The fourth D level of four bosons on a centre of charge 18, by projecting the repulsion

Four identical spinless bosons of unit mass and charge −1 move around a fixed charge Z = 18. In the continuum and in atomic units, H = Σᵢ(pᵢ²/2 − 18/rᵢ) + Σᵢ<ⱼ 1/rᵢⱼ. The sector D has L = 2 and even parity, with multiplets at E₁ ≤ E₂ ≤ …. Enclose E₄.

Bounds and ranges are rounded outwards (lower ends down, upper ends up), with levels without repulsion and the blocks' levels rounded down. The shares kept and each step's gap come from the printed numbers.

Without repulsion the orbitals lie at −162/n², and D begins with 1s³3d at −504; 1s³4d at −496.125; 1s³5d at −492.48; 1s³6d at −490.5; 1s³7d at −489.307. So E₄ ≥ −490.5. As Z → ∞ the fourth level becomes 1s³6d. The hydrogenic Slater integrals of 1s³6d, in units of Z, are F⁰ = 5/8 for 1s²; F⁰ = 0.02776, G² = 2.212×10⁻⁴ for 1s6d.

For a projector P on pair functions, Cauchy–Schwarz gives 1/r₁₂ ≥ P(P r₁₂ P)⁻¹P (Bazley). With a single function this replaces ⟨1/r₁₂⟩ by 1/⟨r₁₂⟩. At Z = 18 the six pairs of 1s³6d D are:
pair | number | ⟨1/r₁₂⟩ | ⟨r₁₂⟩ | share kept
1s² S | 3 | F⁰ = 11.25 | 0.1215 | 73%
1s6d D | 3 | F⁰ + G²/5 = 0.5005 | 2.835 | 70%
Summed over pairs, that keeps 25.7 of a repulsion of 35.3.

Let P cover all pairs from 1s, 3d–6d, so that a boson outside this set feels no repulsion. Lower all omitted orbitals of each l to the first of them, written for instance ≥7d (Fox). This comparison Hamiltonian splits into blocks. The inner block, with all four in the set, has 290 states, starting at −474.036, −468.511, −465.939 and −464.503. The others have infinitely degenerate levels. Here are the lowest few, one for each symmetry of the core, which is named by its largest component:
1s³ S + ≥7d: −461.315 − 162/49 ≥ −464.622
1s² S + ≥2p, ≥2p: −315.772 − 162/4 − 162/4 ≥ −396.772
The first undercuts −464.503, so E₄ ≥ −464.622.

Next we add hydrogenic shells or compact orbitals r^(l+j) exp(−36r), j = 0, 1, …, whose one-boson levels are also replaced by lower bounds. Compact (1,1) means one s and one p in all. At each step E₄ lies above the lesser of the two block columns, and below full CI in the same orbitals, all verified in interval arithmetic. Gaps are relative to 34.379, the best CI energy's rise above −490.5, and times leave out the integrals and the other moves.
step | added | states | inner block's fourth level | lowest other block | CI | gap | seconds | other moves tried, and their gaps
1 | 1s, 3d–6d | 290 | −464.503 | S + ≥7d at −464.622 | −454.511 | 29% | 0.1 | –
2 | compact (1,1) | 454 | −458.821 | S + ≥7d at −458.939 | −454.823 | 12% | 0.07 | 7d: 27%
3 | compact (2,2,1) | 1392 | −457.430 | S + ≥7d at −457.548 | −455.176 | 6.9% | 0.2 | 7d: 9.4%
4 | 7d | 2322 | −457.448 | S + ≥8d at −456.773 | −455.969 | 4.3% | 0.2 | compact (3,3,2,1): 5.4%
5 | compact (3,3,2,1) | 6727 | −457.042 | S + ≥8d at −456.370 | −456.078 | 2.8% | 0.8 | 8d: 4.2%; 4f: 4.3%
6 | compact (5,4,3,2) | 17870 | −456.857 | S + ≥8d at −456.190 | −456.109 | 2.2% | 1.7 | 8d: 2.7%; 4f: 2.8%
7 | compact (7,6,5,4,3) | 113663 | −456.662 | S + ≥8d at −456.003 | −456.121 | 1.6% | 44 | 8d: 2.1%; 4f: 2.2%
Step 4 moves the limiting block's ≥7d to ≥8d, worth 162(1/49 − 1/64) = 0.775, and the bound, now set by the inner block, gains 0.100. Thus −456.662 ≤ E₄ ≤ −456.121, from step 7.

These diagnostics are uncertified, and use unrounded values. The last CI state's repulsion of 33.3 comes mainly from the pair symmetries below. The fourth column is the share that the projection misses in each step's own CI state. The last is how far the fourth inner level, whichever state that then is, falls if this symmetry's repulsion is dropped.
symmetry | pairs | repulsion | missed at steps 1–7 | fall
S | 3.00 | 32.1 | 27%, 6.7%, 3.3%, 3.3%, 2.4%, 1.9%, 1.3% | 32.5
D | 3.00 | 1.20 | 32%, 32%, 30%, 6.6%, 5.0%, 3.6%, 1.6% | 1.31
In all 0.43 is missed, 96% of it in S pairs, against a last gap of 0.541. Traces aside, the CI state (in brackets, the inner block's) has 3.000 (3.000) s and 1.000 (1.000) d bosons, and in unscreened orbitals it includes 47% (69%) 1s³6d, 43% (19%) 1s³7d, 7.7% (7.6%) 1s³5d and 1.7% (1.4%) 1s³4d.

The D continuum starts at the lowest S level of three bosons, which a separate calculation puts in [−453.06, −453.05]. So E₄ is bound by 3.06 to 3.62. Step 7's other eigenvalues put E₁ in [−466.047, −465.523], E₂ in [−460.574, −460.041] and E₃ in [−458.041, −457.502]. With the inner block's next level in place of its fourth, the lower bound on E₅ first clears −456.121 at step 7, with −456.003, which proves E₅ − E₄ ≥ 0.118.

Beyond first order, Δ = E₄ + (109/72)Z² − 1.95841Z lies in [−1.414, −0.872]. Projection and CI at other charges give:
Z = 6 (1s, 3d–10d + 14 compact): E₄ in [−43.856, −43.669], Δ in [−1.107, −0.919]
Z = 10 (1s, 3d–8d + 25 compact): E₄ in [−132.951, −132.728], Δ in [−1.147, −0.923]